CO₃²⁹⁺ as a rhombus: a two-sided bound from Temple's inequality, with the next level bounded by Sturmians

An electron moves around these fixed nuclei, with positions (x, y, z) in bohr:
  1: charge 6 at (0.162, 0, 0)
  2: charge 8 at (−0.116, 0, 0)
  3: charge 8 at (0.023, 0.08, 0)
  4: charge 8 at (0.023, −0.08, 0)
E is the ground-state energy. In atomic units, without the constant repulsion between the nuclei, H = −∇²/2 + V, where V is the sum over the nuclei of −(charge)/(distance from the nucleus). Write Δ for ∇².
A variational calculation with many Gaussians gives E ≈ −177.23 (computed). It guides the search, but the proof does not rely on it. The task is to bound E from both sides, without a basis set. Proved bounds are rounded outwards at each step, and the window comes from the printed bounds.

Let E₁ be the next level among states that are even in y and z, as the lowest one is. On these states (H − E)(H − E₁) ≥ 0, as no level lies between. For a trial state with mean ⟨H⟩ < E₁ and variance σ² = ⟨H²⟩ − ⟨H⟩², that gives
  ⟨H⟩ − σ²/(E₁ − ⟨H⟩) ≤ E ≤ ⟨H⟩ (Temple's inequality).
E₁ may be replaced by a proved lower bound that is still above ⟨H⟩, but not by a variational estimate, which is too high. So first bound E₁ from below.

Let T = (k² − ∇²)/2. By the Birman–Schwinger principle, H has as many levels below −k²/2 as −kT⁻¹V has eigenvalues above k. For one nucleus of charge Z, that operator's eigenvalues are Z/n, and its eigenfunctions are the Sturmians of shell n, which are hydrogen-like orbitals that all have the exponent k. Keep the shells n ≤ N on each nucleus, and raise its other eigenvalues to Z/(N + 1). In the inner product ⟨f|T|g⟩, that gives
  −kT⁻¹V ≤ C + F,
where the number C is the sum of Z/(N + 1) over the nuclei, and F is the sum of Z(1/n − 1/(N + 1)) times the projection on each shell that is kept. F has finite rank, so its eigenvalues are those of a small matrix of the Sturmians' overlaps. These are polynomials times exponentials, such as (1 + kR) exp(−kR) for two 1s Sturmians a distance R apart. If C plus F's second largest eigenvalue on these states is at most k, then E₁ ≥ −k²/2. Each step tries one more shell on each group of nuclei, up to N = 3, and keeps the best if it gains enough. Here are the smallest such k, rounded up, as shells are added, where N is listed for the groups of nuclei {1}, {2} and {3, 4}:
  N | size of the matrix | C | k | F's two largest eigenvalues | −k²/2, rounded down
  1, 1, 1 | 3 | 15.000 | 18.5 | 5.915, 3.459 | −172
  2, 1, 1 | 5 | 14.000 | 17.9 | 6.582, 3.856 | −161
  1, 2, 1 | 5 | 13.667 | 18.1 | 6.933, 4.365 | −164
  1, 1, 2 | 6 | 12.333 | 16.8 | 8.511, 4.464 | −142 (kept)
  2, 1, 2 | 8 | 11.333 | 16.3 | 9.340, 4.911 | −133 (kept)
  1, 2, 2 | 8 | 11.000 | 16.3 | 9.693, 5.258 | −133
  1, 1, 3 | 12 | 11.000 | 16.6 | 9.827, 5.586 | −138
  3, 1, 2 | 12 | 10.833 | 16.2 | 9.829, 5.269 | −132
  2, 2, 2 | 10 | 10.000 | 15.7 | 10.571, 5.618 | −124 (kept)
  2, 1, 3 | 14 | 10.000 | 16.1 | 10.684, 6.045 | −130
  3, 2, 2 | 14 | 9.500 | 15.5 | 11.117, 5.912 | −121
  2, 3, 2 | 14 | 9.333 | 15.6 | 11.242, 6.165 | −122
  2, 2, 3 | 16 | 8.667 | 15.4 | 11.992, 6.730 | −119 (kept)
One more step, not shown, raises the bound by less than 5% of its distance from the computed E, so it is not kept. At k = 15.4, the condition was verified in interval arithmetic, which proves E₁ ≥ −119.

Terms that are alike share a coefficient, and are written as sums:
  Σ is over all the nuclei
  Σ_B is over nucleus 2
  Σ_C is over nuclei 3 and 4
  Σ_K is over the pairs (1, 3) and (1, 4), 0.16 apart
  Σ_L is over the pairs (2, 3) and (2, 4), 0.16 apart
  Σ_M is over the pair (3, 4), 0.16 apart
Inside a sum, a is the electron's distance from the first nucleus and b from the second. So |∇a| = 1 and Δa = 2/a, and c = ∇a·∇b is the cosine of the angle between the directions to the two nuclei. Also r² = x² + y² + z².

Now take ψ = P, with P a combination of Slater-like functions, so that Hψ = VP − ΔP/2. The variance is the mean square of Hψ/ψ − ⟨H⟩, the deviation of the local energy. The tables of regions show where that is large, but do not steer the search. Each round scans a fixed list of functions, with exponents and constants sized from the variational calculation, skipping any that are nearly combinations of those in use. Of the candidates that do not raise ⟨H⟩ too far, it keeps the one that gives the least σ². The others shown are sampled afterwards, favouring a low σ² or ⟨H⟩ but leaving out near-ties with the one kept. These rounds are only computed, and the last state is then treated rigorously.

Using the computed E, draw an exponent at random near 0.9√(−2E), and round it. Start with equal orbitals on all the nuclei, P = Σ(exp(−17a)).
Then ⟨H⟩ ≈ −166 and σ² ≈ 10000. Temple's correction is about 10000/47 ≈ 210.

Round 1. The variance comes from these regions:
  region | probability | share of σ² | mean deviation there
  within 0.05 of nucleus 1 | 5% | 36% | 180
  within 0.05 of nucleus 2 | 5% | 20% | 120
  within 0.05 of nucleus 3 or 4 | 11% | 30% | 70
  in between | 77% | 14% | −27
  over 0.2 from every nucleus | 2% | under 0.5% | −14
Some of the candidates have these Laplacians:
  f = Σ_L(exp(−15a − 15b)), Δf = Σ_L((−30/a − 30/b + 450 + 450c) exp(−15a − 15b)).
  f = Σ_L((b² − a²) exp(−30b)), Δf = Σ_L((60a²/b − 180b − 900a² + 120ac + 900b²) exp(−30b)).
  f = Σ_L((a² − b²) exp(−60a)), Δf = Σ_L((−360a + 120b²/a + 3600a² − 3600b² + 240bc) exp(−60a)).
  f = exp(−17√(0.01 + r²)), Δf = (289r²/(0.01 + r²) + 17r²/((0.01 + r²)√(0.01 + r²)) − 51/√(0.01 + r²)) exp(−17√(0.01 + r²)).
  f = Σ_L(exp(−3.4a − 13.6b)), Δf = Σ_L((−6.8/a − 27.2/b + 11.56(17 + 8c)) exp(−3.4a − 13.6b)).
  f = Σ_M((a + b) exp(−8.5a − 8.5b)), Δf = Σ_M((2/a − 17(a + b)/a + 2/b − 17(a + b)/b − 34(1 + c) + 144.5(1 + c)(a + b)) exp(−8.5a − 8.5b)).
With the coefficients that minimize σ² for each of the 90 candidates, the results include:
  function | its coefficient | ⟨H⟩ | σ²
  Σ_L(exp(−15a − 15b)) | 1.3 | −166.93 | 9920
  Σ_L((b² − a²) exp(−30b)) | 12 | −166.57 | 7640
  Σ_L((a² − b²) exp(−60a)) | 4.1 | −166.68 | 8700
  exp(−17√(0.01 + r²)) | 9.1 | −176.28 | 747
  Σ_L(exp(−3.4a − 13.6b)) | 9.0 | −172.25 | 3480
  Σ_M((a + b) exp(−8.5a − 8.5b)) | 35 | −173.36 | 723
Keep Σ_M((a + b) exp(−8.5a − 8.5b)). Rounded, P = Σ(exp(−17a)) + 40 Σ_M((a + b) exp(−8.5a − 8.5b)).
Then ⟨H⟩ ≈ −173 and σ² ≈ 740. Temple's correction is about 740/54 ≈ 14.

Round 2. The variance comes from these regions:
  region | probability | share of σ² | mean deviation there
  within 0.05 of nucleus 1 | 2% | 8% | 20
  within 0.05 of nucleus 2 | 2% | 5% | −37
  within 0.05 of nucleus 3 or 4 | 8% | 22% | −31
  in between | 82% | 58% | 1
  over 0.2 from every nucleus | 6% | 7% | 29
Some of the candidates have these Laplacians:
  f = Σ_M(exp(−15a − 15b)), Δf = Σ_M((−30/a − 30/b + 450 + 450c) exp(−15a − 15b)).
  f = Σ_M(exp(−17a − 8.5b) + exp(−8.5a − 17b)), Δf = Σ_M((−34/a − 17/b + 361.25 + 289c) exp(−17a − 8.5b) + (−17/a − 34/b + 361.25 + 289c) exp(−8.5a − 17b)).
  f = Σ_M(exp(−3.4a − 13.6b) + exp(−13.6a − 3.4b)), Δf = Σ_M((−6.8/a − 27.2/b + 11.56(17 + 8c)) exp(−3.4a − 13.6b) + (−27.2/a − 6.8/b + 11.56(17 + 8c)) exp(−13.6a − 3.4b)).
  f = Σ_M(exp(−8.5a − 8.5b)), Δf = Σ_M((−17/a − 17/b + 144.5(1 + c)) exp(−8.5a − 8.5b)).
  f = exp(−30√(0.03 + r²)), Δf = (900r²/(0.03 + r²) + 30r²/((0.03 + r²)√(0.03 + r²)) − 90/√(0.03 + r²)) exp(−30√(0.03 + r²)).
With the coefficients that minimize σ² for each of the 89 candidates, the results include:
  function | its coefficient | ⟨H⟩ | σ²
  Σ_M(exp(−15a − 15b)) | 8.5 | −174.97 | 362
  Σ_M(exp(−17a − 8.5b) + exp(−8.5a − 17b)) | 3.2 | −174.90 | 382
  Σ_M(exp(−3.4a − 13.6b) + exp(−13.6a − 3.4b)) | 2.1 | −174.72 | 443
  Σ_M(exp(−8.5a − 8.5b)) | 6.6 | −175.79 | 255
  Σ_M(exp(−17b)/(0.1 + a) + exp(−17a)/(0.1 + b)) | 0.22 | −174.30 | 499
  exp(−30√(0.03 + r²)) | 160 | −176.42 | 378
Keep Σ_M(exp(−8.5a − 8.5b)). Rounded, P = Σ(exp(−17a)) + 30 Σ_M((a + b) exp(−8.5a − 8.5b)) + 7 Σ_M(exp(−8.5a − 8.5b)).
Then ⟨H⟩ ≈ −175.7 and σ² ≈ 260. Temple's correction is about 260/57 ≈ 4.6.

Round 3. The variance comes from these regions:
  region | probability | share of σ² | mean deviation there
  within 0.05 of nucleus 1 | 2% | 8% | −6
  within 0.05 of nucleus 2 | 2% | 28% | −60
  within 0.05 of nucleus 3 or 4 | 10% | 2% | 3
  in between | 82% | 55% | within ±0.5
  over 0.2 from every nucleus | 4% | 7% | 21
Some of the candidates have these Laplacians:
  f = Σ_L(exp(−13.6a − 3.4b)), Δf = Σ_L((−27.2/a − 6.8/b + 11.56(17 + 8c)) exp(−13.6a − 3.4b)).
  f = Σ_L(exp(−17b)/(0.3 + a)), Δf = Σ_L((−34/(b(0.3 + a)) + 289/(0.3 + a) − 2/(a(0.3 + a)²) + 34c/(0.3 + a)² + 2/(0.3 + a)³) exp(−17b)).
  f = Σ_L(exp(−17a − 8.5b)), Δf = Σ_L((−34/a − 17/b + 361.25 + 289c) exp(−17a − 8.5b)).
  f = Σ_L((a − b)² exp(−8.5a − 8.5b)), Δf = Σ_L((4(a − b)/a − 17(a − b)²/a − 4(a − b)/b − 17(a − b)²/b + 4(1 − c) + 144.5(1 + c)(a − b)²) exp(−8.5a − 8.5b)).
  f = Σ_L(b² exp(−17a)), Δf = Σ_L((6 − 34b²/a + 289b² − 68bc) exp(−17a)).
With the coefficients that minimize σ² for each of the 88 candidates, the results include:
  function | its coefficient | ⟨H⟩ | σ²
  Σ_L(exp(−13.6a − 3.4b)) | 1.2 | −176.74 | 133
  Σ_L(exp(−17b)/(0.3 + a)) | −0.095 | −175.87 | 247
  Σ_L(exp(−17a − 8.5b)) | 1.8 | −176.50 | 146
  Σ_L((a − b)² exp(−8.5a − 8.5b)) | no gain (meaning under about 1%)
  Σ_L(b² exp(−17a)) | no gain
Keep Σ_L(exp(−13.6a − 3.4b)). Rounded, P = Σ(exp(−17a)) + 30 Σ_M((a + b) exp(−8.5a − 8.5b)) + 10 Σ_M(exp(−8.5a − 8.5b)) + 1.2 Σ_L(exp(−13.6a − 3.4b)).
Then ⟨H⟩ ≈ −176.8 and σ² ≈ 130. Temple's correction is about 130/58 ≈ 2.2.

Round 4. The variance comes from these regions:
  region | probability | share of σ² | mean deviation there
  within 0.05 of nucleus 1 | 1% | 10% | −22
  within 0.05 of nucleus 2 | 3% | 19% | −4
  within 0.05 of nucleus 3 or 4 | 10% | 3% | 1
  in between | 82% | 59% | within ±0.5
  over 0.2 from every nucleus | 4% | 9% | 18
Some of the candidates have these Laplacians:
  f = Σ_B(exp(−17a)), Δf = Σ_B((289 − 34/a) exp(−17a)).
  f = Σ_L((a² − b²) exp(−30a)), Δf = Σ_L((−180a + 60b²/a + 900a² − 900b² + 120bc) exp(−30a)).
  f = Σ_L(exp(−17a)/(0.1 + b)), Δf = Σ_L((−34/(a(0.1 + b)) + 289/(0.1 + b) − 2/(b(0.1 + b)²) + 34c/(0.1 + b)² + 2/(0.1 + b)³) exp(−17a)).
  f = Σ_L(exp(−17a)/(0.3 + b)), Δf = Σ_L((−34/(a(0.3 + b)) + 289/(0.3 + b) − 2/(b(0.3 + b)²) + 34c/(0.3 + b)² + 2/(0.3 + b)³) exp(−17a)).
  f = Σ_M(exp(−8.5a − 8.5b)/(a + b)), Δf = Σ_M((−17/(a(a + b)) − 17/(b(a + b)) + 144.5(1 + c)/(a + b) − 2/(a(a + b)²) − 2/(b(a + b)²) + 34(1 + c)/(a + b)² + 4(1 + c)/(a + b)³) exp(−8.5a − 8.5b)).
  f = Σ_M((a + b)² exp(−8.5a − 8.5b)), Δf = Σ_M((4(a + b)/a − 17(a + b)²/a + 4(a + b)/b − 17(a + b)²/b + 4(1 + c) − 68(1 + c)(a + b) + 144.5(1 + c)(a + b)²) exp(−8.5a − 8.5b)).
  f = Σ_C(exp(−17a)/(0.3 + a)), Δf = Σ_C((−34/(a(0.3 + a)) + 289/(0.3 + a) − 2/(a(0.3 + a)²) + 34/(0.3 + a)² + 2/(0.3 + a)³) exp(−17a)).
With the coefficients that minimize σ² for each of the 87 candidates, the results include:
  function | its coefficient | ⟨H⟩ | σ²
  Σ_B(exp(−17a)) | −2.5 | −176.94 | 68.7
  Σ_L((a² − b²) exp(−30a)) | 10 | −176.91 | 81.1
  Σ_L(exp(−17a)/(0.1 + b)) | −0.25 | −176.81 | 110
  Σ_L(exp(−17a)/(0.3 + b)) | −0.64 | −176.83 | 83.0
  Σ_M(exp(−8.5a − 8.5b)/(a + b)) | −0.49 | −176.91 | 114
  Σ_M((a + b)² exp(−8.5a − 8.5b)) | −44 | −176.97 | 101
  Σ_C(exp(−17a)/(0.3 + a)) | no gain
Keep Σ_B(exp(−17a)). Rounded, P = Σ(exp(−17a)) + 24 Σ_M((a + b) exp(−8.5a − 8.5b)) + 9 Σ_M(exp(−8.5a − 8.5b)) + 3.6 Σ_L(exp(−13.6a − 3.4b)) − 2.5 Σ_B(exp(−17a)).
Then ⟨H⟩ ≈ −176.9 and σ² ≈ 69. Temple's correction is about 69/58 ≈ 1.2.

Round 5. The variance comes from these regions:
  region | probability | share of σ² | mean deviation there
  within 0.05 of nucleus 1 | 1% | 22% | −17
  within 0.05 of nucleus 2 | 3% | 2% | 2
  within 0.05 of nucleus 3 or 4 | 10% | 6% | −2
  in between | 82% | 58% | within ±0.5
  over 0.2 from every nucleus | 4% | 12% | 16
Some of the candidates have these Laplacians:
  f = Σ_M(ab exp(−8.5a − 8.5b)), Δf = Σ_M((2a/b + 2b/a − 17a(2 + c) − 17b(2 + c) + 2c + 144.5ab(1 + c)) exp(−8.5a − 8.5b)).
  f = Σ_K(exp(−8.5a − 8.5b)), Δf = Σ_K((−17/a − 17/b + 144.5(1 + c)) exp(−8.5a − 8.5b)).
With the coefficients that minimize σ² for each of the 86 candidates, the results include:
  function | its coefficient | ⟨H⟩ | σ²
  Σ_L(exp(−17b)/(0.3 + a)) | 0.057 | −176.92 | 67.6
  Σ_M((a + b)² exp(−8.5a − 8.5b)) | −37 | −177.12 | 43.1
  Σ_M(ab exp(−8.5a − 8.5b)) | −130 | −177.04 | 45.7
  Σ_K(exp(−8.5a − 8.5b)) | 1.4 | −177.08 | 47.8
Keep Σ_M((a + b)² exp(−8.5a − 8.5b)). Rounded, P = Σ(exp(−17a)) + 40 Σ_M((a + b) exp(−8.5a − 8.5b)) + 7 Σ_M(exp(−8.5a − 8.5b)) + 3.3 Σ_L(exp(−13.6a − 3.4b)) − 2.3 Σ_B(exp(−17a)) − 40 Σ_M((a + b)² exp(−8.5a − 8.5b)).
Then ⟨H⟩ ≈ −177.11 and σ² ≈ 44. Temple's correction is about 44/58 ≈ 0.76.

Round 6. The variance comes from these regions:
  region | probability | share of σ² | mean deviation there
  within 0.05 of nucleus 1 | 1% | 38% | −11
  within 0.05 of nucleus 2 | 3% | 3% | 3
  within 0.05 of nucleus 3 or 4 | 11% | 1% | 0.4
  in between | 83% | 57% | within ±0.5
  over 0.2 from every nucleus | 2% | 1% | −2
Some of the candidates have these Laplacians:
  f = x² exp(−17√(0.03 + r²))/(0.03 + r²), Δf = (2/(0.03 + r²) − 119x²/((0.03 + r²)√(0.03 + r²)) − 14x²/(0.03 + r²)² + 289r²x²/(0.03 + r²)² + 85r²x²/((0.03 + r²)²√(0.03 + r²)) + 8r²x²/(0.03 + r²)³) exp(−17√(0.03 + r²)).
  f = Σ_C(a exp(−30a)), Δf = Σ_C((2/a − 120 + 900a) exp(−30a)).
  f = exp(−30√(0.01 + r²)), Δf = (900r²/(0.01 + r²) + 30r²/((0.01 + r²)√(0.01 + r²)) − 90/√(0.01 + r²)) exp(−30√(0.01 + r²)).
  f = Σ_K((a² − b²) exp(−30a)), Δf = Σ_K((−180a + 60b²/a + 900a² − 900b² + 120bc) exp(−30a)).
With the coefficients that minimize σ² for each of the 85 candidates, the results include:
  function | its coefficient | ⟨H⟩ | σ²
  x² exp(−17√(0.03 + r²))/(0.03 + r²) | 16 | −177.17 | 27.8
  Σ_C(a exp(−30a)) | −1.2 | −177.11 | 42.2
  exp(−30√(0.01 + r²)) | −2.6 | −177.11 | 40.9
  Σ_K(exp(−8.5a − 8.5b)) | 1.0 | −177.18 | 29.8
  Σ_K((a² − b²) exp(−30a)) | 4.0 | −177.14 | 24.5
Keep Σ_K((a² − b²) exp(−30a)). Rounded, P = Σ(exp(−17a)) + 34 Σ_M((a + b) exp(−8.5a − 8.5b)) + 5 Σ_M(exp(−8.5a − 8.5b)) + 2.9 Σ_L(exp(−13.6a − 3.4b)) − 2.2 Σ_B(exp(−17a)) − 33 Σ_M((a + b)² exp(−8.5a − 8.5b)) + 4 Σ_K((a² − b²) exp(−30a)).
Then ⟨H⟩ ≈ −177.14 and σ² ≈ 25. Temple's correction is about 25/58 ≈ 0.43.

Round 7. The variance comes from these regions:
  region | probability | share of σ² | mean deviation there
  within 0.05 of nucleus 1 | 1% | 14% | −14
  within 0.05 of nucleus 2 | 3% | 10% | 5
  within 0.05 of nucleus 3 or 4 | 11% | 7% | 1.1
  in between | 83% | 67% | −0.1
  over 0.2 from every nucleus | 2% | 2% | −1.0
Some of the candidates have these Laplacians:
  f = Σ_K(exp(−17a)/(0.1 + b)), Δf = Σ_K((−34/(a(0.1 + b)) + 289/(0.1 + b) − 2/(b(0.1 + b)²) + 34c/(0.1 + b)² + 2/(0.1 + b)³) exp(−17a)).
With the coefficients that minimize σ² for each of the 84 candidates, the results include:
  function | its coefficient | ⟨H⟩ | σ²
  exp(−30√(0.03 + r²)) | 31 | −177.153 | 22.8
  Σ_M(exp(−15a − 15b)) | −2.5 | −177.145 | 24.1
  Σ_K(exp(−8.5a − 8.5b)) | 0.91 | −177.202 | 8.30
  Σ_K(exp(−17a)/(0.1 + b)) | 0.063 | −177.202 | 11.0
Keep Σ_K(exp(−8.5a − 8.5b)). Rounded, P = Σ(exp(−17a)) + 33 Σ_M((a + b) exp(−8.5a − 8.5b)) + 5.9 Σ_M(exp(−8.5a − 8.5b)) + 3.4 Σ_L(exp(−13.6a − 3.4b)) − 2.6 Σ_B(exp(−17a)) − 32 Σ_M((a + b)² exp(−8.5a − 8.5b)) + 5 Σ_K((a² − b²) exp(−30a)) + 0.9 Σ_K(exp(−8.5a − 8.5b)).
Then ⟨H⟩ ≈ −177.20 and σ² ≈ 8.5. Temple's correction is about 8.5/58 ≈ 0.15.
One more round still finds a gain, but only seven rounds were planned, so stop here.

For the last state kept, integration with interval arithmetic on boxes, with separate bounds at the nuclei and far away, gives −177.213 ≤ ⟨H⟩ ≤ −177.188 and σ² ≤ 8.55. Temple's correction is at most 8.55/58.1 ≤ 0.148, which proves −177.361 ≤ E ≤ −177.188, a window of 0.17.